Ten pairs in 16 levels of a rectangular box, with a separable coupling

A grain has 16 twofold levels at ε₁, …, ε₁₆ = 0, 1, 1.9, 3.5, 4.1, 6.7, 6.9, 8.1, 8.9, 11.1, 11.5, 11.7, 12.3, 13.7, 14.8, 15. With b_i† creating a pair in level i and n_i = b_i†b_i = 0 or 1, H = Σ 2ε_i n_i − Σ G_ij b_i†b_j, where G_ij = 2·ij/256. Bound the lowest energy E of 20 electrons that are all paired (8,008 states).

After allowing for any numerical error, bounds are rounded outwards (lower ones down, upper ones up). Gaps come from the printed numbers.

The best single filling of ten levels gives E ≤ 104.4 − 3.0078125 = 101.3921875. Second-order perturbation theory lowers that by 0.859²/0.636 + 0.938²/0.856 + 1.02²/1.86 + 1.09²/4.45 + … (60 terms) ≈ 5.364, to 96.028, which the bounds below show to be over E. ⟨H⟩ is linear in the positive matrix P_ij = ⟨b_i†b_j⟩ of trace 10, and a single pair's energies are ≥ −0.02, 1.91, 3.61, 6.47, 7.75, …, so E ≥ 10·(−0.02) = −0.20. Yang's cap of 10·7/16 = 35/8 on P's eigenvalues gives E ≥ (35/8)·(−0.02) + (35/8)·1.91 + (5/4)·3.61 ≥ 12.78.

Projected BCS gives E ≤ 88.948 and diagonalization gives E ≤ 88.927, a gain of 12.4651875 on the single filling, and gaps are shares of that. Minimizing ⟨H⟩ under more and more conditions that every state obeys (⪰ 0 marks a Gram matrix) gives lower bounds:
(1) P ⪰ 0, ⟨n_i⟩ ≤ 1 and Σ⟨n_i⟩ = 10 (136 moments, 50 ms): E ≥ 55.151, gap 271%. This optimum has |P(1,2)| = 1.00, above √((1 − ⟨n₁⟩)(1 − ⟨n₂⟩)) = √((1 − 1.00)(1 − 1.00)), which (2) forbids.
(2) Holes, ⟨b_i b_j†⟩ ⪰ 0 (136 moments, 60 ms): E ≥ 73.508, gap 124%.
(3) Positive density matrices for all 120 sets of two levels (256 moments, 0.4 s): E ≥ 73.508, no gain to these digits.
(4) ⟨n_i n_j⟩ ⪰ 0 and Σ_j ⟨n_i n_j⟩ = 10⟨n_i⟩ (256 moments, 0.4 s): E ≥ 88.762, gap 1.3%. This optimum violates (5), with the eigenvalue −0.0030 at k = 11.
(5) The 32 matrices ⟨m b_i†b_j + (1 − m) b_j b_i†⟩ ⪰ 0, with m = n_k or 1 − n_k and i, j ≠ k (256 moments, 0.5 s): E ≥ 88.762, no gain to these digits.
(6) Both halves of (5) separately, with Σ_(k≠i,j) ⟨n_k b_i†b_j⟩ = 9 P_ij for i ≠ j (1,936 moments, 5 s): E ≥ 88.774, gap 1.2%.
At (5), dropping (2) gives 88.758, (3) gives 75.193 and (4) gives 82.905.

Some of the moments at some of these optima (uncertified), beside the trial states':
optimum | (1) | (2) | (4) | projected BCS | diagonalization
⟨n₁⟩ | 1.00 | 1.00 | 1.00 | 1.00 | 1.00
⟨n₇⟩ | 1.00 | 0.50 | 0.85 | 0.85 | 0.85
⟨n₈⟩ | 0.59 | 0.50 | 0.75 | 0.74 | 0.74
⟨n₉⟩ | 0.50 | 0.50 | 0.66 | 0.64 | 0.64
⟨n₁₀⟩ | 0.27 | 0.50 | 0.34 | 0.35 | 0.35
⟨n₁₁⟩ | 0.30 | 0.50 | 0.32 | 0.33 | 0.33
⟨n₁₂⟩ | 0.33 | 0.50 | 0.33 | 0.33 | 0.33
⟨n₁₃⟩ | 0.33 | 0.50 | 0.30 | 0.30 | 0.30
⟨n₁₄⟩ | 0.28 | 0.50 | 0.22 | 0.23 | 0.23
⟨n₁₆⟩ | 0.28 | 0.50 | 0.20 | 0.21 | 0.21
P(10,1) | 0.52 | 0.03 | 0.01 | 0.01 | 0.01
P(10,9) | 0.37 | 0.50 | 0.27 | 0.26 | 0.26
P(10,11) | 0.29 | 0.50 | 0.33 | 0.25 | 0.25
P(10,12) | 0.30 | 0.50 | 0.26 | 0.25 | 0.25
P(10,16) | 0.28 | 0.50 | 0.17 | 0.21 | 0.21
P's top eigenvalue | 10.00 | 6.00 | 2.64 | 2.64 | 2.64

In all, E is 88.774 to 88.927, with the lower bound from step (6), whose own certificate isn't printed. Other sectors are bounded by separate runs of step (6) and of the trial states. A single electron added to level 11 blocks it and brings ε = 11.5, for an energy of 103.485 to 103.634, while 10 pairs have 88.774 to 88.927 and 11 have 108.871 to 108.994. The first minus the mean of the other two, an odd–even difference, is 4.524 to 4.812, so an unpaired electron in this level costs energy.